Lower bounds from smaller clusters, for a trion on a neutral donor with hole mass 1.25 and electron mass 1

Five point charges move in continuous three-dimensional space, with H = Σ pᵢ²/2mᵢ + Σᵢ<ⱼ qᵢqⱼ/rᵢⱼ and ħ = 1. Particles 1 to 5 have charges +1, +1, −1, −1, −1 and masses ∞, 1.25, 1, 1, 1. E is the bottom of the spectrum. No exclusion principle is imposed, as if identical particles were bosons or all had different internal states. Labels such as 13 name groups of particles. Bound E by splitting H.

Bounds are rounded outwards (lower ones down, upper ones up), with each ν in the sums over pairs rounded down. Gaps, and percentages of them, come from the printed numbers.

If H is split into pieces, E is at least the sum of their ground energies. An attraction −g/r with kinetic energy νk²/2, where the momentum k is conjugate to the separation, has the ground energy −g²/(2ν). An isolated pair has ν = 1/mᵢ + 1/mⱼ:
attracting pairs | g | ν | energy alone
13, 14, 15 | 1 | 1 | −0.5
23, 24, 25 | 1 | 1.8 | −5/18

Drop the repulsions (12, 34, 35, 45) and divide each particle's kinetic energy equally among its attractions. Rounded down, the pairs get ν₁₃ = ν₁₄ = ν₁₅ = 0.5; ν₂₃ = ν₂₄ = ν₂₅ = 23/30, so E ≥ −½[3 × 1/0.5 + 3 × 1/(23/30)] ≥ −4.9566. Better, particle 2 gives 1/3 to 23, 1/3 to 24 and 1/3 to 25; 3 gives 0.63 to 13 and 0.37 to 23; 4 gives 0.63 to 14 and 0.37 to 24; 5 gives 0.63 to 15 and 0.37 to 25. Then ν₁₃ = ν₁₄ = ν₁₅ = 0.63; ν₂₃ = ν₂₄ = ν₂₅ = 0.6366, and E ≥ −½[3 × 1/0.63 + 3 × 1/0.6366] ≥ −4.7373.

Any combination Σcₙpₙ with cⱼ − cᵢ = 1 (and c₁ = 0) is conjugate to the separation of i and j. A semidefinite program picks
k₁₃ = 0.19p₂ + p₃ + 0.05p₄ + 0.05p₅, ν₁₃ = 0.742
k₁₄ = 0.19p₂ + 0.05p₃ + p₄ + 0.05p₅, ν₁₄ = 0.742
k₁₅ = 0.19p₂ + 0.05p₃ + 0.05p₄ + p₅, ν₁₅ = 0.742
k₂₃ = −0.5p₂ + 0.5p₃ − 0.09p₄ − 0.09p₅, ν₂₃ = 0.947
k₂₄ = −0.5p₂ − 0.09p₃ + 0.5p₄ − 0.09p₅, ν₂₄ = 0.947
k₂₅ = −0.5p₂ − 0.09p₃ − 0.09p₄ + 0.5p₅, ν₂₅ = 0.947
To three decimals, Σνk² is 0.791p₂² + 0.998p₃² + 0.998p₄² + 0.998p₅² + 0.007p₂·p₃ + 0.007p₂·p₄ + 0.007p₂·p₅ − 0.003p₃·p₄ − 0.003p₃·p₅ − 0.003p₄·p₅, and twice the kinetic energy is 0.8p₂² + p₃² + p₄² + p₅². Unrounded, the latter minus the former is positive semidefinite. So E ≥ −½[3 × 1/0.742 + 3 × 1/0.947] ≥ −3.6056.

A triple can also keep part of a repulsion. Each takes a positive part of the kinetic form, which fixes its three ν (rounded here, with their shares of the isolated values; the rest of each is spent in triples that lack that pair). Its energy is at least inf (hφ)/φ for its Hamiltonian h and any φ > 0 (Barta). Here log φ is a polynomial of 255 terms in compactified distances, and Bernstein expansions verify the infimum. With optimized shares:
134 (and likewise 135, 145): potential −0.375/r₁₃ − 0.375/r₁₄ + 0.49/r₃₄, with ν₁₃ = 0.3167 (32%), ν₁₄ = 0.3167 (32%), ν₃₄ = 0.5219 (26%). Its pair 13 alone would have −0.2220, and the triple is above −0.22233.
234 (and likewise 235, 245): potential −0.355/r₂₃ − 0.355/r₂₄ + 0.51/r₃₄, with ν₂₃ = 0.4376 (24%), ν₂₄ = 0.4376 (24%), ν₃₄ < 0.0001. Its pair 23 alone would have −0.1440, and the triple is above −0.14423.
123 (and likewise 124, 125): potential −0.25/r₁₃ − 0.29/r₂₃ + (1/3)/r₁₂, with ν₁₃ = 0.2794 (28%), ν₂₃ = 0.3759 (21%), ν₁₂ = 0.0072 (0.90%). Its pair 23 alone would have −0.1119, and the triple is above −0.11308.
So E ≥ −3 × 0.22233 − 3 × 0.14423 − 3 × 0.11308 ≥ −1.4390.

From above, 300 correlated Gaussians give E ≤ −0.8790, in ball arithmetic. Relative to that energy:
pieces | E ≥ | gap | seconds
pairs, equal shares | −4.9566 | 464% | –
pairs, tuned shares | −4.7373 | 439% | –
pairs, mixed momenta | −3.6056 | 310% | 0.04
triples | −1.4390 | 64% | 94
Thus −1.4390 ≤ E ≤ −0.8790, from the row for triples. Triples close 79% of the gap that pairs leave.

The rest is uncertified. The triples' own trial energies add up to −1.4335, so up to about 0.98% of their gap comes from bounding them, and the rest from the splitting. With the repulsions dropped, the best triples would give about −3.44. In the Gaussian state the repulsion is 0.389 (12) and 0.918 (34, 35, 45), or 48% of the pairs' gap of 2.7266. Each triple's mean in that state exceeds its bound. The last column is the loss, relative to |E|, of the best splitting without that triple and its copies.
triple | mean | excess, over all copies | loss without it
134 (×3) | −0.15958 | 0.18825 | 62%
234 (×3) | −0.06315 | 0.24324 | 52%
123 (×3) | −0.07028 | 0.12840 | 32%

The relaxations' optimal ⟨1/r⟩, beside the Gaussian state's:
pairs | coupling | pairs' optimum | triples' optimum | Gaussians
12 | +1 | dropped | 0.13 | 0.389
13, 14, 15 | −1 | 1.35 | 0.59 | 0.600
23, 24, 25 | −1 | 1.06 | 0.41 | 0.422
34, 35, 45 | +1 | dropped | under 0.003 | 0.306